Casimir bounds for spins 3/2 on a nonagonal bipyramid

All 11 sites have spin s = 3/2. H = Σ J Sᵢ·Sⱼ over 27 bonds:
J = 3 on 1–10, 1–11, 2–10, 2–11, 3–10, 3–11, 4–10, 4–11, 5–10, 5–11, 6–10, 6–11, 7–10, 7–11, 8–10, 8–11, 9–10, 9–11
J = 2 on 1–2, 1–9, 2–3, 3–4, 4–5, 5–6, 6–7, 7–8, 8–9
Bound E₀, the lowest of its 4,194,304 energies, by splitting H into solvable pieces.

Bounds are rounded outwards (lower ones down, upper ones up). Gaps, the slack and its shares come from the printed numbers.

If H is a sum of pieces, E₀ is at least the sum of their lowest eigenvalues. S(A) sums the spins on the sites A, so S(A)² = Σ s(s+1) + 2Σ Sᵢ·Sⱼ. Two such spins of sizes a and b, coupled to c (written a ⊗ b → c), have S(A)·S(B) = [c(c+1) − a(a+1) − b(b+1)]/2. Images are under the 36 symmetries generated by (2 9)(3 8)(4 7)(5 6), (10 11) and (1 2 3 4 5 6 7 8 9).

Minimizing each bond, E₀ ≥ −9×2×(3/2)×(3/2 + 1) − 18×3×(3/2)×(3/2 + 1) = −270. That would need S₁₀·S(1…9) = −9×3.75 = −33.75, below its minimum −21.75.

A star is a site with some of its neighbours. A linear program shares the couplings among stars:
  2 S₁₀·S(1…9) ≥ −2×(3/2)×(27/2 + 1) = −43.5; likewise S₁₁·S(1…9)
  S₁·S(2,9,10,11) ≥ −(3/2)×(6 + 1) = −10.5 [9 images]
Pairs in several pieces get their full J: 2×1 = 2 on 1–2; 2 + 1 = 3 on 1–10 (and pairs equivalent by symmetry). So E₀ ≥ −2×43.5 − 9×10.5 = −181.5. No weights do better: ⟨Sᵢ·Sⱼ⟩ = −17/6 on 1–2; −29/12 on 1–10 (and images) obeys all such inequalities at this energy. But it makes S(1,2,10)² = 11.25 + 2×(−17/6 − 2×29/12) = −49/12, below its minimum 0.75.

Adding triangles:
  S₁₀·S(1…9) ≥ −(3/2)×(27/2 + 1) = −21.75; likewise S₁₁·S(1…9)
  0.5 S(1,2,10)² ≥ 0.5×(1/2)×(3/2) = 0.375 [18 images]
Pairs in several pieces get their full J: 2×1 = 2 on 1–2; 3×1 = 3 on 1–10 (and pairs equivalent by symmetry). Subtract the squares' s(s+1) terms, 27×3.75 = 101.25. So E₀ ≥ −2×21.75 + 18×0.375 − 101.25 = −138. Bicliques such as S(10,11)·S(1…9) gain nothing.

S(A)², S(B)² and S(A)·S(B) commute, so mixed pieces are solvable too, bonded or not:
  (161/55) S(10,11)·S(1…9) + (113/220) S(1…9)² is least at 3 ⊗ 17/2 → 11/2: (161/55)×(−57/2) + (113/220)×(323/4) = −36917/880
  −(12/55) S(1,2)·S(3,4,5,6) + (3/22) S(1,2)² + (3/55) S(3,4,5,6)² is least at 3 ⊗ 6 → 9: −(12/55)×18 + (3/22)×12 + (3/55)×42 = 0 [18 images]
  −(3/110) S(1,2,3)·S(4,5,6) + (1/88) S(1,2,3)² + (1/88) S(4,5,6)² is least at 9/2 ⊗ 9/2 → 9: −(3/110)×(81/4) + (1/88)×(99/4) + (1/88)×(99/4) = 9/880 [9 images]
  −(4/55) S(1,5)·S(3,7,8,10) + (1/55) S(1,5)² + (2/55) S(3,7,8,10)² is least at 3 ⊗ 3 → 6: −(4/55)×9 + (1/55)×12 + (2/55)×12 = 0 [18 images]
Pairs in several pieces get their full J: 113/110 + 2×3/11 + 6×6/55 + 2×4/55 + 4×1/44 − 3/110 − 2×12/55 = 2 on 1–2; 113/110 + 4×6/55 + 2×1/44 − 2×3/110 − 8×4/55 − 4×12/55 = 0 on 1–3; 113/110 + 2×6/55 − 3×3/110 − 4×4/55 − 4×12/55 = 0 on 1–4; 113/110 + 4×4/55 + 2×2/55 − 3×3/110 − 6×12/55 = 0 on 1–5; 161/55 + 3×4/55 − 2×4/55 = 3 on 1–10 (and pairs equivalent by symmetry). Subtract the squares' s(s+1) terms, (954/55)×(15/4) = 1431/22. So E₀ ≥ −36917/880 + 9×9/880 − 1431/22 = −23519/220.

Any state's mean energy bounds E₀ from above. A collinear state with 10, 11 down frustrates 1–2, 1–9, 2–3, 3–4, 4–5, 5–6, 6–7, 7–8, 8–9 and gives −18×6.75 + 9×4.5 = −81. In a coupled state Sᵢ acts as gᵢS(A) (projection theorem), with g = 1 at first. Joining A to B adds the energy K times the product S(A)·S(B), where K = Σ J gᵢgⱼ over the bonds between them:
  Align S(1,3,5,7) to 6: g = 1/4.
  Align S(2,4,6,9) to 6: g = 1/4.
  Align S(10,11) to 3: g = 1/2.
  S(1,3,5,7) with S(2,4,6,9), 6 ⊗ 6 → 9: product (90 − 42 − 42)/2 = 3, K = 7×2×(1/4)×(1/4) = 0.875, energy 2.625; g scales by 1/2 and 1/2.
  S(1…7,9) with S₈, 9 ⊗ 3/2 → 21/2: product (120.75 − 90 − 3.75)/2 = 13.5, K = 2×2×(1/8) = 0.5, energy 6.75; g scales by (90 + 13.5)/120.75 = 6/7 and 1/7.
  S(1…9) with S(10,11), 21/2 ⊗ 3 → 15/2: product (63.75 − 120.75 − 12)/2 = −34.5, K = 16×3×(3/28)×(1/2) + 2×3×(1/7)×(1/2) = 3, energy −103.5.
So E₀ ≤ 2.625 + 6.75 − 103.5 = −94.125, with S = 15/2.

method | certified E₀ | relative gap to −96.503
27 bonds | ≥ −270.000 | 180%
+ 1103 stars | ≥ −181.500 | 88%
+ 18 triangles | ≥ −138.000 | 43%
+ 529 bicliques | ≥ −138.000 | 43%
46 pieces as above | ≥ −106.905 | 11%
SDP, ⟨O†O⟩ ≥ 0 for O linear in the spins (6 moments, <0.1 s) | ≥ −141.728 | 47%
SDP, O quadratic (92 moments, 0.2 s) | ≥ −98.694 | 2.3%
collinear | ≤ −81.000 | 16%
coupled | ≤ −94.125 | 2.5%
matrix-product state (80 multiplets kept, S = 13/2, 4 s) | ≤ −96.503 | 0

Uncertified ⟨Sᵢ·Sⱼ⟩, averaged over images, in the matrix-product state (coupled state in brackets): −0.11 (0.52) on 1–2, −1.75 (−1.92) on 1–10. The last split's slack, −96.503 + 106.905 = 10.402, divides among its pieces by how far their means in that state (from unrounded correlations) exceed their minima:
piece | mean | minimum | share with images
−(12/55) S(1,2)·S(3,4,5,6) + (3/22) S(1,2)² + (3/55) S(3,4,5,6)² | 0.354 | 0 | 61%
−(4/55) S(1,5)·S(3,7,8,10) + (1/55) S(1,5)² + (2/55) S(3,7,8,10)² | 0.136 | 0 | 24%
(161/55) S(10,11)·S(1…9) + (113/220) S(1…9)² | −40.97 | −36917/880 | 9%
−(3/110) S(1,2,3)·S(4,5,6) + (1/88) S(1,2,3)² + (1/88) S(4,5,6)² | 0.078 | 9/880 | 6%